Exactly solvable pieces for the SU(3) Heisenberg model on the maple-leaf lattice, J = (1, 1, 1)

SU(3) spins, each with three colours, sit on the infinite maple-leaf lattice (3⁴.6). Its 2D cell has six sites (A1 to A6), and A4(0,−1) is A4 shifted by (0,−1) cells. Each cell's 15 bonds form three symmetry classes:
class 1, J₁ = 1: A1–A2, A1–A5, A2–A5, A3–A4, A3–A6, A4–A6 (making triangles)
class 2, J₂ = 1: A1–A4(0,−1), A2–A6, A3–A5(−1,0) (making dimers)
class 3, J₃ = 1: A1–A3(1,0), A1–A6(0,−1), A2–A3, A2–A4(0,−1), A4–A5(−1,0), A5–A6 (making hexagons)
H = Σ J Pᵢⱼ counts each bond once, and Pᵢⱼ swaps two sites' colours. Bound the ground-state energy per site, e.

Let pₖ be the mean of ⟨P⟩ over class k. The classes have 1, 1/2 and 1 bonds per site, so e = p₁ + (1/2)p₂ + p₃. An operator inequality on a small piece, averaged over its symmetry copies, constrains p₁, p₂ and p₃ in any state. Minimizing e under such constraints gives a lower bound. A piece's sites are numbered as listed. The sum C of all swaps within a set equals Σ (column − row) over the boxes of its Young diagram, which has at most three rows, and subsets' diagrams combine by the Littlewood–Richardson rule. Diagrams are given by row lengths, in the order of the C terms.

Single bonds allow −1 ≤ p₁, p₂, p₃ ≤ 1, so e ≥ −5/2, with the optimum p = (−1, −1, −1).

Stars.
(a) On the five-arm star {A1, A2, A5, A3(1,0), A4(0,−1), A6(0,−1)}, P₁₂+P₁₃+P₁₄+P₁₅+P₁₆ = C(1…6) − C(2…6) has minimum −2, at [3,2,1] [3,2] (C = 0, 2) and [4,1,1] [4,1] (C = 3, 5), and next −1, for example at [2³] [2,2,1] (C = −3, −2). Its bonds 1–2, 1–3 (class 1), 1–5 (class 2) and 1–4, 1–6 (class 3) give 2p₁ + p₂ + 2p₃ ≥ −2, which the last optimum's −5 violates.
By (a), e = (1/2)(2p₁ + p₂ + 2p₃) ≥ −1, now at p = (0, −1, −1/2).

Simplices gain nothing, as p = (0, −1, −1/2) still satisfies both inequalities kept for these pieces: p₁ + p₂ + p₃ ≥ −3, from equal weights on the triangle {A1, A5, A3(1,0)}; and 3p₁ ≥ −3, from equal weights on the triangle {A1, A2, A5}.

Complete multipartite pieces.
(b) On the square {A1, A2, A5, A4(0,−1)} (opposite corners first), P₁₃+P₁₄+P₂₃+P₂₄ = C(1…4) − C(3,4) − C(1,2) has minimum −2, at [2,1,1] [2] [1,1] (C = −2, 1, −1) and [2,2] [2] [2] (C = 0, 1, 1), up to swapping like groups of sites, and next 0, for example at [2,1,1] [1,1] [1,1] (C = −2, −1, −1). Its bonds 1–3, 2–3 (class 1), 1–4 (class 2) and 2–4 (class 3) give 2p₁ + p₂ + p₃ ≥ −2, which the last optimum's −3/2 satisfies.
They gain nothing, as p = (0, −1, −1/2) still satisfies both inequalities kept for these pieces. The other is 2p₁ + 2p₃ ≥ −2, from equal weights on the square {A1, A4(1,0), A5, A3(1,0)} (opposite corners first).

Pieces with weighted inner bonds.
(c) On the triangle {A1, A4(0,−1), A6(0,−1)}, 2(P₁₂+P₁₃) − P₂₃ = 2C(1…3) − 3C(2,3) has minimum −3, at [1³] [1,1] (C = −3, −1) and [2,1] [2] (C = 0, 1), and next 3, for example at [2,1] [1,1] (C = 0, −1). Its bonds 2–3 (class 1), 1–2 (class 2) and 1–3 (class 3), counted with their weights, give −p₁ + 2p₂ + 2p₃ ≥ −3, which the last optimum's −3 just meets.
They gain nothing, as p = (0, −1, −1/2) still satisfies all 50 inequalities kept for these pieces. The others aren't listed here.

Trial states give upper bounds.
A group of n sites, antisymmetrized in n colours, has P = −1 inside. Between groups of n and m sites with s colours in common, ⟨P⟩ = s/(nm).
Colour {A1, A2} with 1,2, {A3, A4} with 1,3 and {A5, A6} with 2,3, and repeat in every cell. Then p₁ = (2 × (−1) + 4 × 1/4)/6 = −1/6, p₂ = 1/4 and p₃ = (−1 + 5 × 1/4)/6 = 1/24, so e ≤ 0.
Colour {A1, A2, A5} with 1,2,3 and {A3, A4, A6} with 1,2,3, and repeat in every cell. Then p₁ = −1, p₂ = 1/3 and p₃ = 1/3, so e ≤ −1/2 = −0.5.
Random colours have e = 5/6, and the second state gains 4/3 on that.

Each row keeps the pieces above it, except in the last column. Gaps run from the exact fractions above to the −1/2 of the second state, relative to that gain.
pieces added | inequalities kept for these pieces (the strongest for each left side) | e ≥ | gap | e ≥ from these and single bonds
single bonds | 6 | −2.5000 | 150% | −2.5000
stars | 13 | −1.0000 | 38% | −1.0000
simplices | 2 | −1.0000 | 38% | −2.5000
complete multipartite pieces | 2 | −1.0000 | 38% | −1.5000
pieces with weighted inner bonds | 50 | −1.0000 | 38% | −1.3000
The last column also rests on:
  4p₁ + 2p₂ + 2p₃ ≥ −4, from weights 2 (3–4, 3–5) and 1 (1–2, 1–3, 1–4, 1–5) on the 5-site piece {A1, A6(0,−1), A5, A2, A3(1,0)}
  3p₁ + p₂ + 4p₃ ≥ −4, from weights 2 (3–4, 3–5) and 1 (1–2, 1–3, 1–4, 1–5) on the 5-site piece {A1, A3(1,0), A4(0,−1), A2, A6(0,−1)}
  for complete multipartite pieces, e = (1/2)p₃ + (1/2)(2p₁ + p₂ + p₃) ≥ −1/2 − 1 = −3/2
  for pieces with weighted inner bonds, e = (1/30)(−p₁ + 2p₂ + 2p₃) + (2/15)(4p₁ + 2p₂ + 2p₃) + (1/6)(3p₁ + p₂ + 4p₃) ≥ −1/10 − 8/15 − 2/3 = −13/10
Of the inequalities kept in all rows together, 59 aren't printed above, as no bound in the table needs them.

So −1.0000 ≤ e ≤ −0.5000. With e ≤ −1/2, single bonds and the lettered inequalities force p₁ ≤ 0.600.

With unweighted pieces alone, the bound depends on the number of colours as follows:
colours | inequalities that decide | e ≥
2 | 2p₁ + 2p₃ ≥ −1 (four-arm star); p₁ + p₂ + p₃ ≥ 0 (triangle) | −1/4
3 | 2p₁ + p₂ + 2p₃ ≥ −2 (five-arm star) | −1
4 | 2p₁ + p₂ + 2p₃ ≥ −3 (five-arm star) | −3/2
5 | 2p₁ + p₂ + 2p₃ ≥ −4 (five-arm star) | −2
6 or 8 | p₁ ≥ −1 (bond); p₂ ≥ −1 (bond); p₃ ≥ −1 (bond) | −5/2